A moment bootstrap for the attractive Hubbard model on a two-dimensional net with four-rings, 8-rings and four sites per cell at n = 3/4

Spin-½ electrons move on an infinite two-dimensional lattice with sites A, B, C and D in each cell. Each cell's bonds, with the far end's cell offset in brackets, are of two types:
  α: A–C, A–D, B–C, B–D
  β: B–A(0,1), A–B(1,1)
Coordination numbers are 4 for A and B, and 2 for C and D.

  H = −Σ_bonds t T_ij + Σ_sites U d_i,

with T_ij = Σ_σ (c†_iσ c_jσ + h.c.), n_i = n_i↑ + n_i↓ and d_i = n_i↑ n_i↓. Here t = 1 and U = −8. There are n = 3/4 electrons per site, or 3 per cell, and e is the ground-state energy per site. Which families of operators raise the lower bound on e most?

Bounds on e are rounded outwards (lower ones down, upper ones up). Gaps and percentages come from the rounded bounds.

For any operators O_a, the matrix ⟨O_a† O_b⟩ is positive semidefinite. The expectation values (moments) of a ground state averaged over the symmetries of H obey this. So the least energy of all symmetric moments that do, and that have the given density, is a lower bound, which a sum of squares certifies. Sites are named by position, so B10 is site B of cell (1,0). The equations of motion
  [c↑(A01), H] = −[c↑(B00) + c↑(C01) + c↑(D01) + c↑(B12)] − 8 n↓(A01) c↑(A01),
  [c↑(C00), H] = −[c↑(A00) + c↑(B00)] − 8 n↓(C00) c↑(C00)
suggest which O to try.

Positive density matrices on single bonds, kept throughout, give e ≥ −4.2969. At that optimum the amplitudes g = ⟨c†_i↑ c_j↑⟩ around site A have Σg² = 2 × 0.310² + 2 × 0.382² ≈ 0.484, above Pauli's limit ⟨n↑⟩(1 − ⟨n↑⟩) = 0.500 × 0.500 ≈ 0.250. Operators are taken from windows: those of radius 0 to 2, counted in bonds, around the sites A00 C00 hold 2, 6 and 14 sites. Taking as O every c_i and c†_i in the largest window gives −4.1030. That optimum has Σg² = 2 × 0.219² + 2 × 0.260² ≈ 0.231. The site is empty, spin up, spin down or doubly occupied with probabilities 0.466, 0.0365, 0.0365 and 0.461, for which Cauchy–Schwarz allows 0.0365(√0.466 + √0.461)² ≈ 0.068, so no state has these moments. Adding b_iσ = (2n_i,−σ − 1)c_iσ gives −3.5414. With windows of radius 0, 1 and 2 this bound is −4.2969, −3.5743 and −3.5414.

Upper bounds come from trial states. Uncorrelated sites, filled at random so as to minimize just the on-site terms, have energy −3. A BCS state (on-site pair amplitudes up to 0.44) gives e ≤ −3.3435. Separate strips holding 11/12 of the bonds, in matrix-product states of bond dimension 120, give e ≤ −3.3717. A gap is the distance from a lower bound to −3.3717, relative to the energy −3 + 3.3717 = 0.3717 gained over the uncorrelated sites.

Each round now tries every remaining family and keeps the best. One-site operators fill the window of radius 2, and the others that of radius 1, which has 6 bonds. Here a pair i, j is a bond; a triple i, j, k is any three connected sites; l is two bonds from i; ñ_i = n_i − 1; S is the spin. Adjoints and all spin components are included. The 3-site ρ is the density matrix of the sites A00 C00 D00, A00 B00 C00, A00 C00 B11 and A00 B11 A12. A ground state also has ⟨[H, O]⟩ = 0, which is tried for number-conserving O of low degree whose equation needs no new moments. Each entry is the rise of the rounded lower bound, in percent of the distance 0.1697 from −3.5414 to the upper bound, and 0 stands for anything under 0.05.
family | new moments at first | round 1 | round 2 | round 3 | round 4 | round 5 | round 6
{n_i, n_i², S_i, c†_i c_j} | 158 | 0 | 1.6 | 0 | 0.5 | 0.1 | 0.1
{c_i c_i, c_i c_j} | 49 | 0 | 0 | 0.3 | 0 | 0 | 0
ñ_i c_j | 91 | 12.6 | kept | kept | kept | kept | kept
S_i c_j | 96 | 11.4 | 7.5 | 2.4 | 3.1 | kept | kept
c†_i c_j c_j | 90 | 8.0 | 20.2 | kept | kept | kept | kept
S_i S_j | 13 | 0 | 0 | 0 | 0 | 0 | 0
ñ_i ñ_j | 10 | 0 | 0 | 0 | 0 | 0 | 0
{c†_i b_j, b†_i b_j} | 103 | 0 | 0 | 0 | 0 | 0 | 0.1
S_i b_j | 96 | 5.1 | 3.4 | 0.6 | 1.2 | 1.5 | 1.5
c_i c_j c_k | 105 | 0 | 0.1 | 0.1 | 0 | 0 | 0
S_i S_l | 21 | 0 | 0 | 0 | 0 | 0 | 0
3-site ρ | 215 | 9.4 | 10.0 | 6.1 | kept | kept | kept
⟨[H, O]⟩ = 0 | 0 | 0.5 | 0.2 | 0.3 | 0.6 | 1.8 | kept
Once ñ_i c_j is in, the gain from c†_i c_j c_j grows from 8.0% to 20.2%. Once ñ_i c_j is in, the gain from {n_i, n_i², S_i, c†_i c_j} grows from 0% to 1.6%. Most of what S_i c_j offered in round 2 is also supplied by c†_i c_j c_j.

In the ladder each row adds to those above it. The last columns are some uncertified means at one optimum. Sums and limits use their unrounded values.
added | moments | largest matrix | seconds for this solve alone | lower bound | gap | d_i on A and B | d_i on C and D | T_ij on α | T_ij on β | S_i·S_j on α | Σg² | its Cauchy–Schwarz limit
bonds only | 22 | 4 | <0.1 | −4.2969 | 249% | 0.412 | 0.162 | 1.241 | 1.526 | −0.133 | 0.484 | 0.146
c_i | 42 | 14 | <0.1 | −4.1030 | 197% | 0.461 | 0.216 | 0.876 | 1.041 | −0.055 | 0.231 | 0.068
b_i | 90 | 28 | <0.1 | −3.5414 | 46% | 0.395 | 0.257 | 0.608 | 0.653 | −0.029 | 0.100 | 0.115
ñ_i c_j | 181 | 40 | <0.1 | −3.5200 | 40% | 0.415 | 0.236 | 0.587 | 0.665 | −0.028 | 0.098 | 0.116
c†_i c_j c_j | 285 | 52 | 0.2 | −3.4857 | 31% | 0.432 | 0.217 | 0.577 | 0.631 | −0.025 | 0.091 | 0.115
3-site ρ | 427 | 52 | 0.3 | −3.4753 | 28% | 0.436 | 0.211 | 0.572 | 0.625 | −0.024 | 0.090 | 0.116
S_i c_j | 509 | 64 | 0.5 | −3.4700 | 26% | 0.437 | 0.211 | 0.565 | 0.620 | −0.022 | 0.088 | 0.115
⟨[H, O]⟩ = 0 | 509 | 64 | 0.5 | −3.4669 | 26% | 0.438 | 0.207 | 0.567 | 0.645 | −0.022 | 0.092 | 0.121
S_i b_j | 615 | 76 | 0.8 | −3.4644 | 25% | 0.440 | 0.204 | 0.565 | 0.642 | −0.022 | 0.091 | 0.121
all the others at once | 1189 | 96 | 2 | −3.4625 | 24% | 0.441 | 0.203 | 0.565 | 0.637 | −0.022 | 0.091 | 0.121
A spin with four neighbours has Σ_j S_i·S_j ≥ −1.5. In the row 'c_i', site A holds a spin with probability 0.073, which allows −0.110, yet the sum is −0.220. The later rows respect this to 0.01 at that site.

From the bound −3.4644 after round 6, leaving out c_i costs 0.0565; b_i costs 0.0468; c†_i c_j c_j costs 0.0175; ñ_i c_j costs 0.0147; 3-site ρ costs 0.0107; S_i c_j costs 0.0077; ⟨[H, O]⟩ = 0 costs 0.0031; S_i b_j costs 0.0025.

The gap 0.0908 of the best bound splits among the terms of H by the difference of their uncertified means:
term | coefficient per site | mean in the bound | in the best trial state | part of the gap
d_i on A and B | −4 | 0.44140 | 0.43800 | 0.014
d_i on C and D | −4 | 0.20333 | 0.23120 | −0.111
T_ij on α bonds | −1 | 0.56493 | 0.50564 | 0.059
T_ij on β bonds | −0.5 | 0.63710 | 0.37857 | 0.129

Result: −3.4625 ≤ e ≤ −3.3717, a gap of 24%. The best mean-field energy found, −3.3435, is too high by 0.0282 to 0.1190.